Delsarte–Yudin and Cohn–Woo three-point bounds for 64 particles on the sphere S⁵ with the long-range repulsion −r

N = 64 classical particles lie on the unit sphere in ℝ⁶, and r is the chord between two. The energy E sums −r over all 2016 pairs, and E₀ is its minimum.

Bounds are rounded outwards (lower ones down, upper ones up). The percentages that pairs and triples leave or close come from the printed bounds, and shares of the slack are rounded so that they add up.

With t = x·y = 1 − r²/2, a pair has f(t) = −(2 − 2t)^(1/2). The zonal polynomials of S⁵ are P₁ = t, P₂ = (6t² − 1)/5, P₃ = (8t³ − 3t)/5, P₄ = (80t⁴ − 48t² + 3)/35, P₅ = (24t⁵ − 20t³ + 3t)/7, P₆ = (112t⁶ − 120t⁴ + 30t² − 1)/21, … By the addition theorem, each structure factor S_k = 1 + (1/32) Σ_pairs P_k(t) is a sum of squares. For h = Σ c_k P_k,
E = 2048 c₀ − 32 h(1) + Σ_pairs (f − h) + 32 Σ_(k≥1) c_k S_k,
so E₀ ≥ 2048 c₀ − 32 h(1) if h ≤ f and c₁, c₂, … ≥ 0.

Where should h touch f? The uniform moments are ⟨t^j⟩ = 0, 1/6, 0, 1/16, 0, 1/32, … If S₁ to S_m vanished, a particle's 63 partners would have Σ t^j = 64⟨t^j⟩ − 1 = −1, 29/3, −1, 3, −1, 1, … up to j = m. Rule m, the Gauss or Radau quadrature for these sums, puts w partners at each root t of a polynomial. As f's derivatives are nonnegative, its Hermite interpolant there is an h ≤ f. Each has c_k ≥ 0, and proves E₀ ≥ 32 Σ w f. The last column is the rule's own 1 + Σ w P_(m+1)(t), which no real configuration can make negative. All entries are calculated from the unrounded t and w.
m | polynomial | t (w) | f(t) | lower bound | S_(m+1)
1 | 63t + 1 | −0.016 (63) | −1.425 | −2873.6 | −12
2 | (t + 1)(93t − 13) | −1 (8.6), 0.140 (54.4) | −2.000, −1.312 | −2833.9 | −12
3 | 171t² + 15t − 26 | −0.436 (29.25), 0.349 (33.75) | −1.695, −1.141 | −2819.22 | −3.3
4 | (t + 1)(104t² − 11t − 13) | −1 (1.93), −0.305 (33.74), 0.410 (27.32) | −2.000, −1.615, −1.086 | −2817.422 | −2.4
5 | 296t³ + 120t² − 81t − 15 | −0.694 (8.79), −0.162 (31.57), 0.451 (22.65) | −1.841, −1.524, −1.048 | −2816.892 | 0.94
At m = 6 the rule needs w = −3.7 at t = −1. Rule 5 has S₇ = 3.4, S₈ = 1.0, S₉ = −0.83, S₁₀ = 1.1, S₁₁ = 1.5. Imposing S_k ≥ 0 up to k = 20 gives −2816.861.

For an explicit h of degree 5, round the nodes to −0.7, −0.7, −0.15, −0.15, 0.45, 0.45 (doubled where h is tangent). Calculated unrounded and shown to 6 decimals, f's divided differences are
order 0: −1.843909, −1.843909, −1.516575, −1.516575, −1.048809, −1.048809
order 1: 0.542326, 0.595152, 0.65938, 0.77961, 0.953463
order 2: 0.096048, 0.116778, 0.200383, 0.289754
order 3: 0.037692, 0.0727, 0.148951
order 4: 0.030441, 0.066305
order 5: 0.031186
h = −1.843909 + 0.542326(t + 0.7) + 0.096048(t + 0.7)² + 0.037692(t + 0.7)²(t + 0.15) + 0.030441(t + 0.7)²(t + 0.15)² + 0.031186(t + 0.7)²(t + 0.15)²(t − 0.45)
= −1.414266 + 0.70645t + 0.175338t² + 0.094666t³ + 0.069424t⁴ + 0.031186t⁵
= −1.380704 + 0.747797 P₁ + 0.180826 P₂ + 0.075409 P₃ + 0.030373 P₄ + 0.009096 P₅.
Here f − h = (t + 0.7)²(t + 0.15)²(t − 0.45)² f⁽⁶⁾(ξ)/720 ≥ 0, h(1) = −0.337203 and E₀ ≥ −2816.90.

Could real particles follow rule 5? Call its shells A, B, C. The polynomials ℓ_a = Σ ℓ_ak P_k that are 1 on shell a and 0 on the others are 0.1536 − 0.4738 P₁ + 1.3664 P₂, 0.4487 − 0.7464 P₁ − 2.554 P₂, 0.3977 + 1.2202 P₁ + 1.1876 P₂. Sums of their products would be uniform averages, so a pair in shell c, at t, would carry 64 Σ ℓ_ak ℓ_bk P_k(t)/n_k − ℓ_a(1)δ_bc − ℓ_b(1)δ_ac triangles with the other sides a and b, where n_k = 1, 6, 20 counts harmonics. The table uses the unrounded t and ℓ, and takes each triangle on one of its sides.
ab on c | Gram determinant | count
AA on A | −1.116 | 0.017
AB on A | −0.147 | 0.415
AC on A | 0.267 | 7.353
BB on A | 0.429 | 16.661
BC on A | 0.39 | 14.491
CC on A | −0.171 | 0.802
BB on B | 0.913 | 14.108
BC on B | 0.768 | 11.823
CC on B | 0.501 | 6.791
CC on C | 0.573 | 11.87
The count is positive, although a negative determinant forbids the triangle, for AA on A, AB on A and CC on A.

For three distinct particles x, y, z let u = x·y, v = x·z, p = y·z − uv and q = (1 − u²)(1 − v²). The zonal polynomials of the azimuths about x become Q₀ = 1, Q₁ = p, Q₂ = (5p² − q)/4, Q₃ = (7p³ − 3pq)/4, Q₄ = (21p⁴ − 14p²q + q²)/8, Q₅ = (33p⁵ − 30p³q + 5pq²)/8, … Averaged over triples, M_k[i, j] = 62⟨u^i v^j Q_k⟩ + ⟨u^(i+j) (1 − u²)^k⟩ is positive semidefinite, by the same addition theorem, and the Gram determinant requires q ≥ p². A semidefinite program adds this up to total degree D, and interval arithmetic verifies its bound.
D | moments | nearest shells t (w) with w > 0.06, uncertified | lower bound | seconds
10 | 66 | −0.74 (5.9), −0.4 (10.1), −0.1 (25.2), 0.46 (21.8) | no gain | 0.7
12 | 101 | −0.74 (5.9), −0.4 (10.1), −0.1 (25.2), 0.46 (21.8) | no gain | 0.9
14 | 146 | …, −0.48 (2.5), −0.35 (8.9), −0.1 (23.8), 0.31 (0.7), 0.46 (21.3) | −2816.858 | 6.4
16 | 203 | …, −0.39 (9.6), −0.15 (15.7), −0.04 (10), 0.35 (0.9), 0.46 (20.8) | −2816.8506 | 8.5
At D = 16 the partners aren't all resolved into sharp shells. Each t is a group's mean, and the rms spread about the means is 0.02.

The best of 1000 numerical descents has, numerically, 34 kinds of site, with t from −0.835 to 0.579. Its verified energy gives −2816.8506 ≤ E₀ ≤ −2816.7525. Random positions average −2781.43, so the correlation energy (the amount that the upper bound saves) is 35.32. Pairs alone leave 0.31% of the correlation energy. Triples close 0% of that at D = 10, 0% at D = 12, 2.8% at D = 14 and 9.6% at D = 16, leaving 0.28%.

At D = 16 the gain over pairs (uncertified) falls to 92% without q ≥ p², 91% without M₀, 25% without M₁, 13% without M₂, 16% without M₃, 58% without M₄ and 42% without M₅. These tests don't cover the other constraints. S₁ to S₉ are 0, 0, 0, 0.0013, 0, 1.3, 2.8, 0.94, 0.069 in the relaxed optimum (where 0 means under 10⁻⁴) and 3.9×10⁻¹¹, 4.0×10⁻⁵, 4.8×10⁻⁵, 0.0023, 0.037, 1.7, 2.3, 0.56, 0.63 in the trial. On the trial, the certificate's slack comes from M₅ (27%), M₄ (26%), penalized triangles (20%), M₃ (11%), M₂ (9%) and smaller terms (7%). No pair's slack can exceed the gap, so interval bounds on it show that a ground state has every r ≥ 0.08.